A strict-correlation bound on the ground state of five electrons hopping on 8 sites of a triangular lattice

A finite lattice model has five spin-½ electrons, at most two per site. Along two unit vectors at 60°, the sites are A (2,0), B (3,0), C (1,1), D (2,1), E (3,1), F (0,2), G (1,2), H (2,2):

    A B
   C D E
  F G H

The screened pair energy 120 exp(−r/3)/r is rounded to w = 86, 39, 31, 19 at squared distances r² = 1, 3, 4, 7. A pair on one site has w = 170. With n_i counting the particles on site i, the Hamiltonian is Ĥ = T + W, where W is the total repulsion and T hops with amplitude −t = −15 along the bonds AB, AC, AD, BD, BE, CD, CF, CG, DE, DG, DH, EH, FG, GH. E₀ is its lowest eigenvalue.

Bounds are rounded outwards (lower ones down, upper ones up). Gaps come from the printed numbers.

The pair energies are
    A   B   C   D   E   F   G   H
A 170  86  86  86  39  31  39  31
B     170  39  86  86  19  31  39
C         170  86  31  86  86  39
D             170  86  39  86  86
E                 170  19  39  86
F                     170  86  31
G                         170  86
H                             170

Upper bounds. Without hopping, the best configuration (list of occupied sites) is ABEFH, with repulsion 86 + 39 + 31 + 31 + 86 + 19 + 39 + 19 + 86 + 31 = 467, so E₀ ≤ 467. A trial vector from diagonalizing 1568 states of least |S_z| gives E₀ ≤ 383.83, with ⟨n⟩ = A 0.77, B 0.69, C 0.41, D 0.15, E 0.69, F 1.13, G 0.41, H 0.77 (rounding makes them total 5.02). Gaps are relative to the 83.17 that hopping gains.

Lower bounds. For any potential u, Ĥ = (T + Σ u_i n_i) + (W − Σ u_i n_i). The first part describes free fermions, and is at least the sum of its lowest filled levels, which are rounded down here. The second is classical, and is at least its minimum over the 504 configurations.
1. Take u = 0. The filled levels sum to −2·56.77 − 2·24.14 − 15.00 = −176.82. The classical minimum is 467, at ABEFH. So E₀ ≥ 290.18 (gap 113%).
2. Take the mean field of the trial occupations, Σ_{j≠i} w_ij ⟨n_j⟩ + 85⟨n_i⟩, rounded and shifted: u = (29, 31, 79, 132, 31, 0, 79, 29). The filled levels sum to −2·9.33 − 2·0.30 + 18.00 = −1.26. The classical minimum is 550 − 271 = 279, at ADEFG (tied with BCDFH). So E₀ ≥ 277.74 (gap 128%).
3. Maximize over u, which is Kohn–Sham theory with the strictly correlated functional, and round: u = (7, 3, 23, 78, 3, 0, 23, 7). The filled levels sum to −2·35.46 − 2·15.86 − 7.00 = −109.64. The classical minimum is 534 − 95 = 439, at ABDFH (tied with ABEFG, ABFGH, ACEFH, ADEFG, ADEFH, BCDFH and BCEFH). So E₀ ≥ 329.36 (gap 65%).

Before u is rounded, mixtures of the free ground states and of the classical minima share one density, A 0.62, B 0.81, C 0.48, D 0.18, E 0.81, F 1.00, G 0.48, H 0.62 (uncertified). The determinant of the filled levels is itself a trial state, with energy at most 424.6. The gap of 54.47 has two sources: the trial vector lies 23.08 above step 3's sum of levels and 31.39 above its classical minimum. Eight of the vector's likeliest configurations are
configuration | repulsion W | Σu | W − Σu above its minimum | probability
ABFGH | 479 | 40 | 0 | 0.083
ACEFH | 479 | 40 | 0 | 0.083
ABEFG | 475 | 36 | 0 | 0.071
BCEFH | 475 | 36 | 0 | 0.071
ABCFH | 487 | 40 | 8 | 0.065
AEFGH | 487 | 40 | 8 | 0.065
ABFFH | 488 | 17 | 32 | 0.048
AEFFH | 488 | 17 | 32 | 0.048

Changing the hopping, with u optimized anew and each gap relative to that hopping's gain:
t | E₀ ≥, with u = 0 | E₀ ≥, best u | E₀ ≤ | gap
2 | 443.4 | 455.59 | 465.12 | 507%
5 | 408.0 | 430.20 | 455.84 | 230%
15 | 290.1 | 329.36 | 383.83 | 65%
50 | −122.3 | −60.97 | 20.68 | 18%
200 | −1890.2 | −1808.48 | −1716.47 | 4.2%